Testing 13 moments of two boson modes

The a are boson annihilation operators. Does any state have these means?
  (a) ⟨a₁²⟩ = 0.2, ⟨a₂²⟩ = 0.2, ⟨a₁a₂⟩ = −0.2, ⟨a₁†a₁⟩ = 0.8, ⟨a₂†a₁⟩ = −0.8, ⟨a₂†a₂⟩ = 0.9, ⟨a₂†²a₁²⟩ = 0.4, ⟨a₂†²a₂²⟩ = 0.4, ⟨a₁†a₁a₂²⟩ = 0, ⟨a₂†a₁a₂²⟩ = 0, ⟨a₂†a₁²a₂⟩ = 0, ⟨a₂†²a₁a₂⟩ = −0.4, ⟨a₁†a₂†a₁a₂⟩ = 0.4
  (b) ⟨a₁²⟩ = 0.2, ⟨a₂²⟩ = −0.4, ⟨a₁a₂⟩ = 0.1, ⟨a₁†a₁⟩ = 0.45, ⟨a₂†a₁⟩ = 0, ⟨a₂†a₂⟩ = 0.9, ⟨a₂†²a₁²⟩ = −0.4, ⟨a₂†²a₂²⟩ = 0.8, ⟨a₁†a₁a₂²⟩ = 0, ⟨a₂†a₁a₂²⟩ = 0, ⟨a₂†a₁²a₂⟩ = 0, ⟨a₂†²a₁a₂⟩ = −0.2, ⟨a₁†a₂†a₁a₂⟩ = 0.05
  (c) ⟨a₁²⟩ = −0.2, ⟨a₂²⟩ = 0.1, ⟨a₁a₂⟩ = 0.05, ⟨a₁†a₁⟩ = 1.05, ⟨a₂†a₁⟩ = 0.1, ⟨a₂†a₂⟩ = 0.45, ⟨a₂†²a₁²⟩ = −0.4, ⟨a₂†²a₂²⟩ = 0.2, ⟨a₁†a₁a₂²⟩ = 0, ⟨a₂†a₁a₂²⟩ = 0, ⟨a₂†a₁²a₂⟩ = 0, ⟨a₂†²a₁a₂⟩ = 0.1, ⟨a₁†a₂†a₁a₂⟩ = 0.05
  (d) ⟨a₁²⟩ = 0.1, ⟨a₂²⟩ = −0.4, ⟨a₁a₂⟩ = 0.1, ⟨a₁†a₁⟩ = 0.7, ⟨a₂†a₁⟩ = 0.5, ⟨a₂†a₂⟩ = 1.05, ⟨a₂†²a₁²⟩ = 0.1, ⟨a₂†²a₂²⟩ = 0, ⟨a₁†a₁a₂²⟩ = 0.3, ⟨a₂†a₁a₂²⟩ = −0.5, ⟨a₂†a₁²a₂⟩ = 0, ⟨a₂†²a₁a₂⟩ = 0.4, ⟨a₁†a₂†a₁a₂⟩ = 0.1

(a) For A = x₁·a₁†a₂† + x₂·a₁†a₂ + x₃·a₂†a₁ + x₄·a₂†a₂ with real x, every state has ⟨A†A⟩ = xᵀMx ≥ 0. Here Mᵢⱼ is the real part of ⟨Oᵢ†Oⱼ⟩, for the operators O in A. The given means are real, so the adjoint of each operator has the same mean:
  M₁₁ = 1 + ⟨a₁†a₁⟩ + ⟨a₂†a₂⟩ + ⟨a₁†a₂†a₁a₂⟩; M₁₂ = ⟨a₂²⟩ + ⟨a₁†a₁a₂²⟩; M₁₃ = ⟨a₁²⟩ + ⟨a₂†a₁²a₂⟩; M₁₄ = ⟨a₁a₂⟩ + ⟨a₂†a₁a₂²⟩
  M₂₂ = ⟨a₂†a₂⟩ + ⟨a₁†a₂†a₁a₂⟩; M₂₃ = ⟨a₂†²a₁²⟩; M₂₄ = ⟨a₂†²a₁a₂⟩
  M₃₃ = ⟨a₁†a₁⟩ + ⟨a₁†a₂†a₁a₂⟩; M₃₄ = ⟨a₂†a₁⟩ + ⟨a₂†²a₁a₂⟩
  M₄₄ = ⟨a₂†a₂⟩ + ⟨a₂†²a₂²⟩
With the given numbers, M = [[3.1, 0.2, 0.2, −0.2], [0.2, 1.3, 0.4, −0.4], [0.2, 0.4, 1.2, −1.2], [−0.2, −0.4, −1.2, 1.3]]. No principal 2 × 2 minor is negative. Completing squares,
  10xᵀMx = (1/3)(x₁ + 2x₂ + 6x₃ − 6x₄)² + x₄² + (4/69)(23x₁ + x₂)² + (267/23)x₂².

No square has a negative coefficient, which proves nothing by itself. But the means are those of (1 − a₂† − 2a₁†a₂† + a₁†² + a₂†²)|0⟩, of squared norm 10.

(b) With the given numbers, M = [[2.4, −0.4, 0.2, 0.1], [−0.4, 0.95, −0.4, −0.2], [0.2, −0.4, 0.5, −0.2], [0.1, −0.2, −0.2, 1.7]]. Completing squares,
  20xᵀMx = (2/5)(2x₁ − 4x₂ + 5x₃ − 2x₄)² + (2/5)(x₁ − 2x₂ + 9x₄)² + (1/11)(−4x₁ + 11x₂)² + (490/11)x₁².

The means pass, and are those of (2 + 2a₁† + a₂† + a₁†a₂† + a₁†² − 2a₂†²)|0⟩, of squared norm 20.

(c) With the given numbers, M = [[2.55, 0.1, −0.2, 0.05], [0.1, 0.5, −0.4, 0.1], [−0.2, −0.4, 1.1, 0.2], [0.05, 0.1, 0.2, 0.65]]. Completing squares,
  20xᵀMx = (2/5)(x₁ + 5x₂ − 4x₃ + x₄)² + (2/195)(−6x₁ + 39x₃ + 14x₄)² + (1/16107)(57x₁ + 413x₄)² + (20662/413)x₁².

The means pass, and are those of (1 + 2a₁† + 2a₂† + a₁†a₂† − 2a₁†² + a₂†²)|0⟩, of squared norm 20.

(d) With the given numbers, M = [[2.85, −0.1, 0.1, −0.4], [−0.1, 1.15, 0.1, 0.4], [0.1, 0.1, 0.8, 0.9], [−0.4, 0.4, 0.9, 1.05]]. Completing squares,
  20xᵀMx = (1/4)(x₁ + x₂ + 8x₃ + 9x₄)² + (1/12)(−41x₁ + 23x₂ + 3x₄)² − (1/192)(−229x₁ + 64x₂)² + (12147/64)x₁².

The squared forms are independent, so a negative coefficient makes xᵀMx negative for some x, and no state has these means. For example, A = 3a₂†a₁ + a₁†a₂ − 3a₂†a₂ demands −18⟨a₂†a₁⟩ + 9⟨a₁†a₁⟩ + 10⟨a₂†a₂⟩ − 24⟨a₂†²a₁a₂⟩ + 6⟨a₂†²a₁²⟩ + 10⟨a₁†a₂†a₁a₂⟩ + 9⟨a₂†²a₂²⟩ ≥ 0, but −18·0.5 + 9·0.7 + 10·1.05 − 24·0.4 + 6·0.1 + 10·0.1 = −0.2.